Consistent marginals for the spin-1 Heisenberg two-leg ladder with a field along z

Each cell n ∈ ℤ has spins aₙ and bₙ of length 1 (ħ = 1), and

H = Σₙ [aₙ·aₙ₊₁ + bₙ·bₙ₊₁ + 2 aₙ·bₙ − 1.5 (aᶻₙ + bᶻₙ)].

Bound the ground-state energy per cell, e, by requiring a cluster's density matrix to look translation invariant.

Gaps and percentages come from the printed, rounded numbers, unless stated otherwise.

On the consecutive sites a₁, b₁, a₂, b₂, a₃ (written a₁…a₃), sharing each term equally among its copies gives

K = (1/2) (a₁·a₂ + a₂·a₃) + b₁·b₂ + a₁·b₁ + a₂·b₂ − (1/2) (aᶻ₁ + aᶻ₂ + aᶻ₃) − (3/4) (bᶻ₁ + bᶻ₂),

whose translates add up to H. The lowest sectors of K begin at −5.623 for total Sᶻ = 0 (51 states), −6.144 for 1 (45) and −5.574 for 2 (30). So e ≥ −6.144 (bounds are verified and rounded outwards). Averaged over translations, the true state has the same reduced density matrix (marginal) on a₁b₁a₂ and a₂b₂a₃, and minimizing ⟨K⟩ under that condition raises the bound to −5.589. To see what matters, each row below requires one more operator to have the same mean on all its copies in the cluster. Each was picked for its gain and simplicity, from up to 13 tried at that step.

operator | copies' means in the previous optimal density matrix | e ≥ | part of the full gain so far | lost if only this row is dropped (from unrounded values)
aᶻₙ | 0.43, −0.46, 0.85 | −5.770 | 67% | 24%
bᶻₙaᶻₙ₊₁ | 0.22, 0.08 | −5.747 | 72% | 16%
aₙ·bₙ | −1.53, −1.36 | −5.724 | 76% | 12%
aᶻₙaᶻₙ₊₁ | −0.250, −0.329 | −5.713 | 78% | 5%
bˣₙaˣₙ₊₁ + bʸₙaʸₙ₊₁ | 0.73, 0.61 | −5.659 | 87% | 11%
bᶻₙ(aᶻₙ₊₁)² | 0.12, −0.01 | −5.64901 | 89% | 3%
aᶻₙ(aᶻₙ₊₁)² | 0.055, 0.014 | −5.644 | 90% | 1%

The multipliers of these conditions add terms that cancel between translates. Rounded, they give the certificate

K′ = 0.5 a₁·a₂ + 0.5 a₂·a₃ + b₁·b₂ + 0.5 a₁·b₁ + 1.5 a₂·b₂ − 0.65 aᶻ₁ − 0.85 aᶻ₂ − 0.75 bᶻ₁ − 0.75 bᶻ₂ + 1.2 bᶻ₁aᶻ₂ − 1.2 bᶻ₂aᶻ₃ + 0.5 aᶻ₁aᶻ₂ − 0.5 aᶻ₂aᶻ₃ + 0.9 (bˣ₁aˣ₂ + bʸ₁aʸ₂) − 0.9 (bˣ₂aˣ₃ + bʸ₂aʸ₃) + 0.25 bᶻ₁(aᶻ₂)² − 0.25 bᶻ₂(aᶻ₃)² + 0.3 aᶻ₁(aᶻ₂)² − 0.3 aᶻ₂(aᶻ₃)².

The lowest sectors of K′ begin at −5.638 for total Sᶻ = 0, −5.646 for 1 and −5.67605 for 2. So e ≥ −5.677. The last row's −5.644 uses the multipliers before rounding, and the full −5.589 uses all the conditions, in separate certificates.

Matrix-product states of bond dimension χ give e ≤ −5.004 (χ = 2), −5.299 (χ = 4), −5.330 (χ = 8), −5.339 (χ = 16) and −5.340 (χ = 32). The best product state found has −4.281, so the correlation energy is about 1.059. The table's three lower bounds impose no condition, equal means for the terms of H, and equal marginals. The gap from the third to −5.340 is given relative to the correlation energy.

best cluster tried of each length | states | no condition | terms of H | marginals | gap | time
a₁…b₂ | 81 | −6 | −6 | −6 | 62% | 0.5 s
a₁…a₃ | 243 | −6.144 | −5.744 | −5.589 | 24% | 0.2 s
b₁…a₄ | 729 | −6.384 | −5.567 | −5.484 | 14% | 2 s

Hence −5.484 ≤ e ≤ −5.340. The lower bound comes from the marginals on b₁…a₄, by a separate certificate that is not printed. On b₁…a₄, operators outside H close 37% of the gap left at −5.567.

uncertified mean (a selection) | optimum on 5 spins | on 6 | trial state
aₙ·aₙ₊₁ | −1.164 | −1.090 | −1.022
bₙ·bₙ₊₁ | −1.284 | −1.090 | −1.022
aₙ·bₙ | −1.433 | −1.469 | −1.476
aᶻₙ | 0.098 | 0.122 | 0.115
bᶻₙ | 0.086 | 0.122 | 0.115
bᶻₙaᶻₙ₊₁ | 0.199 | 0.111 | 0.148
aᶻₙaᶻₙ₊₁ | −0.277 | −0.186 | −0.198
bˣₙaˣₙ₊₁ + bʸₙaʸₙ₊₁ | 0.731 | 0.796 | 0.731

The optimum has entropy 1.68 bits on a₁…a₃ but 2.39 on a₁b₁a₂, a drop that no translation-invariant state can have. On b₁…a₄ the drop is 0.87 bits.

With coefficient g on O = aᶻₙ + bᶻₙ, equal marginals within b₁…a₄ and freshly optimized trial states with χ ≤ 16 give:

g | e ≥ | e ≤ | product state | gap | ⟨O⟩ at the optimum | in the trial state
−0.375 | −5.378 | −5.218 | −4.018 | 13% | 0.018 | 0.000
−0.75 | −5.389 | −5.227 | −4.070 | 14% | 0.044 | 0.068
−1.5 | −5.484 | −5.339 | −4.281 | 14% | 0.244 | 0.230
−2.25 | −5.726 | −5.574 | −4.633 | 16% | 0.393 | 0.399
−3 | −6.095 | −5.939 | −5.125 | 19% | 0.600 | 0.576